Band bottom of a face-centred orthorhombic array of quantum dots with space group Fmmm

A particle in the infinite continuum has H = −∇²/(4π²) + V. The cell is spanned by perpendicular vectors of lengths 1, 0.8 and 1.25, with extra translations (0, 1/2, 1/2), (1/2, 0, 1/2) and (1/2, 1/2, 0). With centres in fractional coordinates, V = −3 in a ball of radius 0.29 centred at (0, 0, 0); and V = 0 elsewhere. Bound its least energy E₀.

Bounds are rounded outwards (lower ones down, upper ones up), and each term in a sum's upper bound is rounded up. Percentage widths come from the printed numbers.

The balls fill f = 4×(4π/3)×0.29³ ≈ 0.40864 of the cell. So ⟨V⟩ ≈ −1.22592, its variance is σ² ≈ 2.1749, and −3 ≤ E₀ ≤ −1.225. Wave vectors are listed in the reciprocal basis, so exp(2πi G·r) is periodic for integers G = (h, j, l) that are all even or all odd, and |G|² = h² + 1.5625j² + 0.64l². The ground state is periodic, and every wave but the constant has kinetic energy t = |G|² ≥ 2.56. Temple's bound is ⟨V⟩ − σ²/(2.56 − 3 − ⟨V⟩) ≥ −4.00, no better than min V. Capping all those t at 2.56 lowers H to 2.56 + V minus 2.56 times the projector on the constant. So E is a lower bound if 2.56 + V − E is positive, with harmonic mean at least 2.56. At E = −2.006 that mean is 1/(0.40864/1.566 + 0.59136/4.566) ≈ 2.5611.

The Fourier coefficients are V(G) = V f F S, where F = 3(sin x − x cos x)/x³ at x = 2π|G| × radius, and S is the mean of exp(−2πi G·r) over the centres. Let w sum |V(G)|² over a set of equivalent G, so that by Parseval the w total σ². Off the constant, H ≥ t − 3, so by the Schur complement any E below −0.44 with Σ w/(t − 3 − E) ≤ ⟨V⟩ − E is a lower bound. Try E = −2.006, with F and w calculated from unrounded values:

G | count | t | x | F | S | w | w/(t − 0.994) ≤
(0, 0, 2) | 2 | 2.56 | 2.92 | 0.371 | 1 | 0.4140 | 0.2644
(1, 1, 1) | 8 | 3.2025 | 3.26 | 0.270 | 1 | 0.8756 | 0.3965
(2, 0, 0) | 2 | 4 | 3.64 | 0.168 | 1 | 0.0849 | 0.0283
(0, 2, 0) | 2 | 6.25 | 4.56 | −0.009 | 1 | 0.000229 | 0.0001
(2, 0, 2) | 4 | 6.56 | 4.67 | −0.023 | 1 | 0.00324 | 0.0006
(1, 1, 3) | 8 | 8.3225 | 5.26 | −0.074 | 1 | 0.0656 | 0.0090
(0, 2, 2) | 4 | 8.81 | 5.41 | −0.080 | 1 | 0.0388 | 0.0050
(0, 0, 4) | 2 | 10.24 | 5.83 | −0.086 | 1 | 0.0222 | 0.0025

The remaining 0.6703, or 31% of σ², has t ≥ 10.25 and adds at most 0.0725. The total, 0.7789, is under ⟨V⟩ − E ≥ 0.7800, so E₀ ≥ −2.006, the same as −2.006.

In real space, cut out a ball of radius 0.32 around each dot, with a free (Neumann) wall, which can only lower the energy. These don't overlap, and H ≥ 0 between them. At E = −2.342 the radial solution sin(qr)/r has q ≈ 5.097, no node, and u′/u ≈ −2.97 at r = 0.29. The outer solution, with decay rate 9.616 and no slope at the wall, has the lower value −2.98 there. Joined, they make a positive u with Hu ≥ Eu, so E₀ ≥ −2.342, which is no better than −2.006.

Now keep all waves below t = Λ, and write [g] for a function's matrix in them. Schur's bound subtracts ([V²] − [V]²)/(Λ − 3 − E) from [V]. Capping the kinetic energy at Λ replaces [V] by [1/(Λ + V − E)]⁻¹ − Λ + E, since a positive g is at least [1/g]⁻¹. Either way, E is a lower bound if t plus that matrix has no eigenvalue below E.

waves | Λ | Ritz (upper) | Schur | capped | width/(⟨V⟩ − E₀) | time
1 | 2.56 | −1.22 | −2.36 | −2.01 | 152% | 4 ms
13 | 6.25 | −1.721 | −1.840 | −1.814 | 18% | 5 ms
53 | 14.2 | −1.737 | −1.771 | −1.767 | 5.8% | 10 ms
155 | 27.6 | −1.743 | −1.756 | −1.755 | 2.3% | 46 ms
407 | 53.8 | −1.7461 | −1.7501 | −1.7500 | 0.75% | 0.3 s
1003 | 97.2 | −1.7468 | −1.7485 | −1.7485 | 0.33% | 2.9 s

So −1.7485 ≤ E₀ ≤ −1.7468. The table's percentages take ⟨V⟩ − E₀ as 0.52088. From 155 waves on, the width falls about as Λ^−1.6. The Ritz state has kinetic energy 0.47, and 74% of its weight in the balls, which fill 41%.

Second-order perturbation theory has Σw/t ≈ 0.1617 + 0.2734 + 0.0212 + 4×10⁻⁵ + 0.0005 + 0.0079 + 0.0044 + 0.0022, plus at most 0.0654. Its energy, in [−1.763, −1.697], isn't placed on either side of E₀ by these bounds.

At other strengths:

V scaled by | ⟨V⟩ | capped, one wave | E₀ from 407 waves
−1 | 1.226 | 0.637 | [0.8362, 0.8403]
0.25 | −0.306 | −0.362 | [−0.3391, −0.3387]
1 | −1.226 | −2.006 | [−1.7500, −1.7461]
4 | −4.904 | −10.622 | [−9.882, −9.860]